14 strictly correlated electrons in a dome-shaped dot

In the continuous plane, 14 electrons have a density ρ ∝ (1 − r²/4) for r < 2. Pairs at distance d repel with w = exp(−d/2)/d. V is the least mean repulsion of any plan, a joint distribution of the 14 positions with density ρ.

Bounds on V are rounded outwards (lower ones down, upper ones up), and percentages come from the printed numbers unless stated otherwise.

A first bound uses only ∫r²ρ = 14·(4/3) = 56/3. As Σ_{i<j} d² = 14Σ|r_i|² − |Σr_i|², the mean d² of the 91 pairs is at most (2/13)·(56/3) ≈ 2.87, and since w is falling and convex in d², V is at least 91 times w at that d²: V ≥ 23.0.

Upper bounds. The mean number N(r) within r is 1, 2, … at r = 0.381, 0.545, 0.674, 0.787, 0.890, 0.988, 1.08, 1.18, 1.27, 1.36, 1.47, 1.58, 1.71. Cut ρ into 2800 thin annuli of equal weight, deal them into 200 equally likely configurations, optimize each one's angles and rotate it at random. Placing electrons at N(r) = t, 1 + t, 2 + t, … for 0 < t < 1 gives V ≤ 37.550, the zigzag t, 2 − t, 2 + t, 4 − t, 4 + t, … gives 37.437, and annealing the deal gives 37.393 (29 s).

Lower bounds. Suppose w ≥ g = u(r) + u(r′) + Σ_{l≤L} K_l(r, r′) cos lθ at all radii and mutual angles θ, where each kernel K_l is positive semidefinite. Summed over all pairs and self-pairs, its term is a sum of squared multipole moments, which average at least those of ρ (zero for l > 0). So V ≥ 13∫ρu + ½∬ρρK₀ − ½Σ∫ρK_l(r, r). A semidefinite program finds g in 20 radial splines, and interval arithmetic checks it everywhere, lowering it slightly where needed. Gaps to the best plan are relative to its repulsion:
L | unknowns | V ≥ | gap | time | g at r = r′ = 1.1
0 | 210 | 18.811 | 50% | 5 s | 0.151
1 | 420 | 29.262 | 22% | 7 s | 0.294 + 0.225 cos θ
2 | 630 | 33.891 | 9.4% | 7 s | 0.394 + 0.376 cos θ + 0.133 cos 2θ
3 | 840 | 35.962 | 3.8% | 8 s | 0.464 + 0.480 cos θ + 0.215 cos 2θ + 0.076 cos 3θ
4 | 1050 | 36.857 | 1.4% | 8 s | 0.514 + 0.559 cos θ + 0.280 cos 2θ + 0.126 cos 3θ + 0.043 cos 4θ
6 | 1470 | 37.318 | 0.20% | 14 s | 0.568 + 0.646 cos θ + 0.352 cos 2θ + 0.185 cos 3θ + 0.089 cos 4θ + 0.036 cos 5θ + 0.010 cos 6θ
8 | 1890 | 37.336 | 0.15% | 20 s | 0.576 + 0.660 cos θ + 0.364 cos 2θ + 0.195 cos 3θ + 0.097 cos 4θ + 0.043 cos 5θ + 0.015 cos 6θ + 0.003 cos 7θ
12 | 2730 | 37.338 | 0.15% | 33 s | 0.576 + 0.660 cos θ + 0.363 cos 2θ + 0.195 cos 3θ + 0.098 cos 4θ + 0.043 cos 5θ + 0.015 cos 6θ + 0.004 cos 7θ
Terms of g under 0.0005 in size are left out.

So 37.338 ≤ V ≤ 37.393. What follows is uncertified. In the best plan, multipole fluctuations account for 3% of the unrounded gap (l = 0), 7% (l = 1), 8% (l = 2), 5% (l = 3), 3% (l = 4), 4% (l = 5) and 2% (l = 7). The rest is any other l, w − g on the plan's pairs, and discretization.

The bound's derivative approximates the Kantorovich potential v = δV/δρ; a trap −v would balance the repulsion. The last three columns are averages over the best plan, for an electron at r and for the count within r:
r | N(r) | ρ | v − v(1.9) | outward force | distance to nearest neighbour | count's variance
0.17 | 0.20 | 2.2 | 6.03 | 0.95 | 0.72 | 0.2
0.29 | 0.58 | 2.2 | 5.89 | 1.6 | 0.70 | 0.2
0.55 | 2.04 | 2.1 | 5.33 | 2.7 | 0.71 | 0.7
0.73 | 3.48 | 1.9 | 4.78 | 3.5 | 0.72 | 0.2
0.88 | 4.90 | 1.8 | 4.22 | 4.1 | 0.73 | 0.3
1 | 6.12 | 1.7 | 3.70 | 4.5 | 0.74 | 0.5
1.1 | 7.19 | 1.6 | 3.24 | 4.8 | 0.76 | 0.4
1.3 | 9.33 | 1.3 | 2.30 | 4.6 | 0.81 | 0.7
1.4 | 10.36 | 1.1 | 1.85 | 4.4 | 0.83 | 0.5
1.6 | 12.19 | 0.80 | 1.02 | 3.8 | 0.89 | 0.6
1.8 | 13.49 | 0.42 | 0.313 | 3.2 | 1.0 | 0.2
1.9 | 13.87 | 0.22 | 0 | 2.9 | 1.1 | 0.1

How closely the rounded series for g follow w at r = r′ = 1.1 (rounded and not yet lowered, they can slightly exceed it):
θ | w | L = 1 | L = 2 | L = 4 | L = 12
15° | 3.017 | 0.511 | 0.872 | 1.407 | 1.725
30° | 1.321 | 0.489 | 0.786 | 1.117 | 1.224
45° | 0.780 | 0.453 | 0.660 | 0.777 | 0.779
60° | 0.524 | 0.407 | 0.516 | 0.506 | 0.519
75° | 0.382 | 0.352 | 0.376 | 0.349 | 0.381
90° | 0.295 | 0.294 | 0.261 | 0.277 | 0.296
105° | 0.239 | 0.236 | 0.182 | 0.237 | 0.240
120° | 0.202 | 0.182 | 0.140 | 0.199 | 0.202
150° | 0.163 | 0.099 | 0.135 | 0.148 | 0.163
180° | 0.151 | 0.069 | 0.151 | 0.152 | 0.150

Each program's dual is a relaxed pair distribution. In any plan 14 + 2⟨Σ_{i<j} cos lθ⟩ is a mean square, but these distributions need to keep it nonnegative only for l ≤ L:
l | L = 1 | L = 2 | L = 4 | L = 12 | plan
1 | 0.4 | 0.1 | 0.3 | 0.4 | 0.3
2 | −162 | 1.5 | 0.3 | 0.7 | 0.7
3 | 52 | −152 | 1.4 | 0.6 | 0.7
4 | 177 | 61 | 7 | 5 | 5
5 | −45 | 31 | −100 | 10 | 9
6 | −129 | 152 | 78 | 4 | 5